Spectral gap of a quantum graph with twelve vertices and 18 wires

The wires are AB, AD, BC, CH, EF, FJ, GH, GI, IJ of length 1; AF, BE, CK, DE, DF, DH, FG, GJ, IL of length 2. The Hamiltonian is −d²/dx², with ψ continuous and outgoing slopes that add up to zero at each vertex, so λ₁ = 0. Bound the gap λ₂. Then enclose the next levels.

Bounds are rounded outwards (lower ones down, upper ones up). Percentages and ratios come from the printed bounds.

Cutting CK or IL disconnects the graph, so rearrangement compares it only with an interval of the same length 27 (Nicaise): λ₂ ≥ π²/729 ≥ 0.0135.

From above, take ψ linear on each wire, with A = −3, B = −4, C = −4, D = −2, E = −2, F = 0, G = 3, H = −1, I = 6, J = 4, K = −7, L = 10.

wire | ℓ | ∫ψ′² | ∫ψ | ∫ψ²
AB | 1 | 1 | −7/2 | 37/3
AD | 1 | 1 | −5/2 | 19/3
AF | 2 | 9/2 | −3 | 6
BC | 1 | 0 | −4 | 16
BE | 2 | 2 | −6 | 56/3
CH | 1 | 9 | −5/2 | 7
CK | 2 | 9/2 | −11 | 62
DE | 2 | 0 | −4 | 8
DF | 2 | 2 | −2 | 8/3
DH | 2 | 1/2 | −3 | 14/3
EF | 1 | 4 | −1 | 4/3
FG | 2 | 9/2 | 3 | 6
FJ | 1 | 16 | 2 | 16/3
GH | 1 | 16 | 1 | 7/3
GI | 1 | 9 | 9/2 | 21
GJ | 2 | 1/2 | 7 | 74/3
IJ | 1 | 4 | 5 | 76/3
IL | 2 | 8 | 16 | 392/3
all | 27 | 173/2 | −4 | 1081/3

With its mean removed, λ₂ ≤ (173/2)/(1081/3 − (−4)²/27) = 4671/19426 ≤ 0.2405.

On all such functions, ∫ψ′² − 0.21∫ψ² has the diagonal (2.22, 2.22, 2.22, 2.01, 1.65, 2.94, 2.58, 2.22, 2.22, 2.22, 0.36, 0.36) and the off-diagonals −1.035 for ℓ = 1 and −0.57 for ℓ = 2. Of its pivots 2.22, 1.74, 1.60, 1.34, 0.927, −1.06, 2.89, 3.88, 1.85, 1.81, 0.191, 0.081, one is negative, so these functions' gap exceeds 0.21. The rest of a general ψ vanishes at the vertices, adds its energy without a cross term, and costs at least π²/4. By Cauchy–Schwarz, 1/λ₂ ≤ 1/0.21 + 4/π², so λ₂ ≥ 0.1935. Dividing the wires into equal elements, the same two arguments give:

length | nodes | lower | upper | width/upper | time
1 | 21 | 0.2227 | 0.2279 | 2.3% | 1 ms
1/2 | 48 | 0.2234 | 0.2248 | 0.62% | 2 ms
1/4 | 102 | 0.22361 | 0.22394 | 0.15% | 7 ms
1/8 | 210 | 0.223661 | 0.223741 | 0.036% | 30 ms

On a wire of length ℓ, a solution of energy k² is fixed by its end values, which allows an exact count. The number of levels below k² is Σ⌊kℓ/π⌋ plus the number of negative Gaussian pivots of the vertex matrix with diagonal Σ cot kℓ and off-diagonals −1/sin kℓ.

Here every kℓ is below π, so only the pivots count.

k | pivots, A to L | count
0.47294 | 4.63, 3.59, 3.29, 2.65, 1.66, −4.78, 5.67, 6.09, 3.76, 3.27, 0.314, 2.8×10⁻⁵ | 1
0.47295 | 4.63, 3.59, 3.29, 2.65, 1.66, −4.78, 5.67, 6.09, 3.76, 3.27, 0.314, −4.8×10⁻⁵ | 2

The count alone gives 0.2236722 ≤ λ₂ ≤ 0.2236818, and its lower bound is 17 times the first one.

The same count encloses the next levels, here beside Friedlander's lower bound (nπ/54)² and the levels ((n − 1)π/27)² of an interval, which are no bound in general.

n | Friedlander | interval | lower | upper
3 | 0.0304 | 0.0542 | 0.3345 | 0.3346
4 | 0.0541 | 0.122 | 0.6300 | 0.6301
5 | 0.0846 | 0.217 | 0.8516 | 0.8517
6 | 0.121 | 0.338 | 0.9823 | 0.9824
7 | 0.165 | 0.487 | 1.106 | 1.107
8 | 0.216 | 0.663 | 1.526 | 1.527
9 | 0.274 | 0.866 | 1.921 | 1.922
10 | 0.338 | 1.10 | 2.105 | 2.107
11 | 0.409 | 1.35 | 2.467 | 2.468
12 | 0.487 | 1.64 | 2.467 | 2.468